Sturmian bounds for H₆⁵⁺ as a piece of the face-centred cubic lattice

Nuclei 1–6, each of charge 1, are fixed at (0,2,1), (1,0,0), (1,1,1), (1,3,1), (2,2,1) and (3,2,2), in units of 2/√2. An electron in ℝ³, at distances r₁, …, r₆ from them, has H = −½Δ − 1/r₁ − … − 1/r₆ in atomic units. We enclose its ground energy E.

Bounds are rounded outwards (lower ones down, upper ones up), and the ratios Mv/v up for E's lower bound and down for its upper one. Gaps and percentages of −E come from the printed bounds.

The point group C₂ makes the sites within {1,4}, {2,6} and {3,5} equivalent. The table gives the distances Rᵢⱼ, the potential of the other charges Zⱼ, and ⟨H⟩ (rounded up) in each nucleus's own 1s orbital. Distances, overlaps and matrices are shown rounded, but used unrounded.
site | to 1 | to 2 | to 3 | to 4 | to 5 | to 6 | Σ Zⱼ/Rᵢⱼ | 1s energy
1 | 0 | 3.46 | 2 | 2 | 2.83 | 4.47 | 1.87 | −2.30
2 | 3.46 | 0 | 2 | 4.47 | 3.46 | 4.90 | 1.51 | −1.97
3 | 2 | 2 | 0 | 2.83 | 2 | 3.46 | 2.14 | −2.55
Site 3 gives E ≤ −2.55, and merging all 6 units of charge gives E ≥ −18.

In the inner product of −½Δ + k²/2, k/rᵢ = Σₙ Pᵢₙ/n, where Pᵢₙ projects on the n² Sturmians of shell n about site i (hydrogen orbitals, all with exponent k). So H ≥ −k²/2 exactly when K = Σ ZᵢPᵢₙ/n is at most k (Birman–Schwinger). Past shell N, replacing 1/n by 1/(N+1) raises K and gives a lower bound on E, while replacing it by 0 gives an upper bound. As Σₙ Pᵢₙ = 1, either leaves a finite matrix.

For N = 1, K ≤ 3 + ½Σ ZᵢPᵢ₁, and that sum's nonzero eigenvalues are those of Mᵢⱼ = S(Rᵢⱼ)Zⱼ, with the overlap S(R) = (1+kR)e^(−kR). For a positive v, the top one lies between the least and greatest (Mv)ᵢ/vᵢ (Collatz–Wielandt). At k = 3.55, S(2) = 0.0067 and the rest are under 0.0005. With v = 1 the greatest ratio is 1.021. So K ≤ 3 + 1.021/2 ≤ 3.55, and E ≥ −6.30125.
For the upper bound, K ≥ Σ ZᵢPᵢ₁. At k = 1.5, S(2) = 0.199, S(2.83) = 0.075, S(3.46) = 0.034, S(4.47) = 0.0094 and S(4.90) = 0.0054. Here are M, with its columns summed over equivalent sites, and a v:
M | 1,4 | 2,6 | 3,5 | v | Mv/v
1 | 1.199 | 0.044 | 0.274 | 3 | 1.594
2 | 0.044 | 1.005 | 0.233 | 2 | 1.537
3 | 0.274 | 0.233 | 1.199 | 4 | 1.521
So K reaches 1.521 ≥ 1.5, and E ≤ −1.125.

More shells, with k tuned, give these bounds in interval arithmetic. Only functions invariant under C₂ are needed, as the ground state is positive.
N | functions | tail 6/(N+1) | lower | upper | gap/(−E) | time
1 | 3 | 3 | −6.16 | −1.16 | 178% | 20 ms
2 | 15 | 2 | −3.73 | −1.72 | 71% | 20 ms
3 | 42 | 3/2 | −3.06 | −2.22 | 30% | 20 ms
4 | 90 | 6/5 | −2.90 | −2.55 | 12% | 20 ms
6 | 273 | 6/7 | −2.837 | −2.781 | 2.0% | 60 ms
8 | 612 | 2/3 | −2.826 | −2.805 | 0.75% | 0.3 s
12 | 1950 | 6/13 | −2.8211 | −2.8150 | 0.22% | 4.2 s
From N = 8 to 12 the gap falls like N^−3.0. The upper bound passes site 3's −2.55 by N = 6. An uncertified Ritz calculation in 294 Gaussians gives −2.8188.

A cut only misprices the weight beyond it. Here, uncertified, are the N = 12 trial state's weights ⟨Pᵢₙ⟩ in percent, the Gaussians' ⟨1/rᵢ⟩ = −∂E/∂Zᵢ, and the same derivative of the N = 2 lower bound.
site | n=1 | 2 | 3 | 4 | 5 | 6 | n>6 | ⟨1/rᵢ⟩ | at N=2
1 | 10.1 | 21.0 | 31.5 | 24.4 | 7.8 | 1.9 | 3.3 | 0.571 | 1.14
2 | 1.1 | 5.0 | 16.3 | 29.0 | 26.7 | 13.1 | 8.8 | 0.359 | 0.877
3 | 26.9 | 30.4 | 25.1 | 12.8 | 2.4 | 0.8 | 1.6 | 0.790 | 1.29
So ⟨−½Δ⟩ ≈ −2.819 + 2×0.571 + 2×0.359 + 2×0.790 ≈ 0.62. Cutting only some sites from 8 shells to 2 drops the lower bound from −2.826 to −3.193 for {2,6} (13% of −E), −3.007 for {1,4} (6.4%) and −2.906 for {3,5} (2.8%).

Taking one nucleus away, with the others fixed, releases its repulsion less the rise in E:
removed | N | new E | repulsion lost | net energy released
1 | 8 | [−2.355, −2.336] | [1.8658, 1.8659] | [1.380, 1.406]
2 | 10 | [−2.4919, −2.4840] | [1.5050, 1.5051] | [1.167, 1.182]
3 | 8 | [−2.241, −2.219] | [2.1422, 2.1423] | [1.540, 1.569]
Losing nucleus 3 provably releases most among these.